Extended Bose–Hubbard model on the Laves graph at fixed chemical potential: moment bootstrap

Each site of the infinite Laves graph (the cubic (10,3)-a net) holds any number of bosons, n = b†b. A site has 3 neighbours.
H = −Σ_⟨ij⟩ (b_i†b_j + h.c.) + ¼ Σ_⟨ij⟩ n_i n_j + (3/2) Σ n_i(n_i − 1) + ½ Σ n_i.
Bound e, the lowest energy per site over all particle numbers.

Bounds and proved ranges are rounded outwards (lower ends down, upper ends up). Gaps come from the rounded bounds.

For a first lower bound, dropping (b_i − b_j)†(b_i − b_j) ≥ 0 and n_i n_j ≥ 0 from every bond leaves (3/2)n(n − 1) − (5/2)n on each site. For n = 0, 1, 2, … this convex function starts 0, −5/2, −2, 3/2, so e ≥ −5/2.

Trial states give the upper bounds −1.059 from a mean-field product with ⟨n⟩ = 0.82 and |⟨b⟩| = 0.87; −1.094 from a product of clusters of 4 sites.

The bootstrap works with the moments of a large periodic lattice's ground state, which stays a ground state when averaged over the space group, complex conjugation and the global phase. Let 1 be a neighbour of site 0, and average over the choices. Then
e = ½⟨n⟩ + (3/2)⟨b†²b²⟩ − 3⟨b₀†b₁⟩ + (3/8)⟨n₀n₁⟩.
Minimizing this under constraints that the ground state obeys gives a lower bound. For any operators O, the matrix ⟨O†O′⟩ is positive (positivity), and ⟨[H, O]⟩ = 0 (stationarity). As no O can lower the energy, the matrix G(O, O′) = ½⟨O†[H, O′] + O′†[H, O]⟩ is positive too (stability). For example,
G(b, b) = −½⟨n⟩ − 3⟨b†²b²⟩ + 3⟨b₀†b₁⟩ − ¾⟨n₀n₁⟩
G(b†, b†) = 1/2 + (29/4)⟨n⟩ + 3⟨b†²b²⟩ − 3⟨b₀†b₁⟩ + ¾⟨n₀n₁⟩
G(n, n) = 3⟨b₀†b₁⟩
G(b², b²) = −4⟨b†²b²⟩ − 6⟨b†³b³⟩ + 6⟨b₀†²b₀b₁⟩ − (3/2)⟨b₀†²b₁†b₀²b₁⟩
G(b†b², b†b²) = −(7/2)⟨b†²b²⟩ − (19/2)⟨b†³b³⟩ − 3⟨b†⁴b⁴⟩ + 6⟨b₀†²b₀b₁⟩ − ¾⟨b₀†²b₁†b₀²b₁⟩ + 3⟨b₀†³b₀²b₁⟩ − ¾⟨b₀†³b₁†b₀³b₁⟩
G(b†², b†²) = 8 + 55⟨n⟩ + 40⟨b†²b²⟩ + 6⟨b†³b³⟩ − 12⟨b₀†b₁⟩ + 6⟨n₀n₁⟩ − 6⟨b₀†²b₀b₁⟩ + (3/2)⟨b₀†²b₁†b₀²b₁⟩
G(b, b†b²) = −(7/2)⟨b†²b²⟩ − 3⟨b†³b³⟩ + 3⟨b₀†²b₀b₁⟩ − ¾⟨b₀†²b₁†b₀²b₁⟩

The first rung is positivity for the operators 1, b₀², b₀³, and b, b† and n on site 0 and its 3 neighbours. Later rungs add stationarity and stability, which grow with the moments in use, and these groups of operators with their adjoints (not counting any that the first rung has):
hops (24 operators): b_i†b_j, n_j on bonds with an end within one step
far (36 operators): b within three steps
two-step (18 operators): b_i†b_k for two-step paths that contain site 0
cubics (104 operators): b_i, n_i b_i, n_i b_j, b_i†b_j² on the hops' bonds
pairs (37 operators): b_i², b_i b_j there
quartics (55 operators): b_i†²b_i², b_i†²b_i b_j, n_i n_j there
integers: ⟨O†(n₀ − m)(n₀ − m − 1)O′⟩ is positive, for m = 0…3 and O of degree 2 or less
Each dual certificate is checked in interval arithmetic. Its residual is controlled by a priori bounds ⟨b†ᵏbᵏ⟩ ≤ 1.9, 1.9, 2.6, 4.1, … for k = 1, 2, …, which follow from G(bᵏ, bᵏ) ≥ 0.

Each row keeps the earlier constraints. Where there was a choice, the first column shows the gap that each candidate would leave, and the best was taken. Gaps to −1.094 are relative to the size of the best trial state's hopping energy, which is 2.32.
gap if added | added | moments | largest matrix | e ≥ | gap | seconds (other candidates excluded)
– | first rung | 7 | 5 | −2.134 | 45% | 0.03
– | stationarity and stability | 15 | 5 | −2.134 | 45% | 0.02
hops 9.1%, far 45%, two-step 24%, cubics 11%, pairs 45%, quartics 44%, integers 44% | hops | 186 | 29 | −1.304 | 9.1% | 0.2
far 8.9%, two-step 7.8%, cubics 5.9%, pairs 7.6%, quartics 5.6%, integers 9.0% | quartics | 454 | 84 | −1.225 | 5.6% | 1
far 5.6%, two-step 5.0%, cubics 4.7%, pairs 5.6%, integers 5.1% | cubics | 1985 | 84 | −1.203 | 4.7% | 13
far 4.5%, two-step 4.4%, pairs 4.7%, integers 4.6% | two-step | 2300 | 102 | −1.196 | 4.4% | 18
far 4.2%, pairs 4.4%, integers 4.4% | far | 2725 | 102 | −1.191 | 4.2% | 34
pairs 4.1%, integers 4.1% | integers | 2798 | 102 | −1.189 | 4.1% | 31
– | pairs | 2957 | 102 | −1.189 | 4.1% | 37
The last rung has 150 stationarity equations. Its gap is 6.8% without stability, 5.9%* without quartics, 4.9% without hops, 4.7% without cubics, 4.4% without two-step, 4.4% without far, 4.2% without stationarity and still 4.1% without integers or without pairs. An asterisk means that the solver stalled short of the optimum, and the entry is the best that was certified with those constraints or some of them.

Some optimal moments of the first and last rungs follow. They are uncertified, and quantities at an optimum use their unrounded values. Extremizing a moment on the last rung, with the energy held below the best trial state's, proves a range for it. A dash marks a first-rung moment that isn't in e, or a range that wasn't calculated.
moment | first rung | last rung | proved range
⟨n⟩ | 1.07 | 0.86 | 0.75 to 0.93
⟨b†²b²⟩ | 0.07 | 0.37 | 0.26 to 0.45
⟨b₀†b₁⟩ | 1.07 | 0.80 | 0.68 to 0.86
⟨n₀n₁⟩ | 1.138 | 0.637 | –
⟨b†³b³⟩ | – | 0.081 | –
At the last optimum, G(b, b†b²)² ≤ G(b, b) G(b†b², b†b²) reads 0.309² ≤ 0.392 × 0.912. The density is strictly between 0 and 1, which excludes a Mott insulator of integer filling. Maximizing e under the same constraints, with no trial state, gives e ≤ −0.174. In all, −1.189 ≤ e ≤ −1.094. Fitted to the last rung's moments, the operator A ≈ b₀ + 0.44n₀b₀ − 0.43 Σ_j b_j + 0.018n₀ Σ_j b_j − 0.013 Σ_j n_j b_j has ⟨A†A⟩ = 0.0017 before rounding, against 0.86 for its first term alone, so its square is a nearly tight constraint.

With stationarity, stability, hops, quartics and cubics added, at other chemical potentials:
coefficient of Σ n | e ≥ | trial state's e | ⟨n⟩
2 | −0.240 | −0.187 | 0.26 to 0.49
5/4 | −0.637 | −0.553 | 0.50 to 0.72
−1/4 | −1.94 | −1.80 | 0.93 to 1.16
−1 | −2.82 | −2.67 | 1.15 to 1.37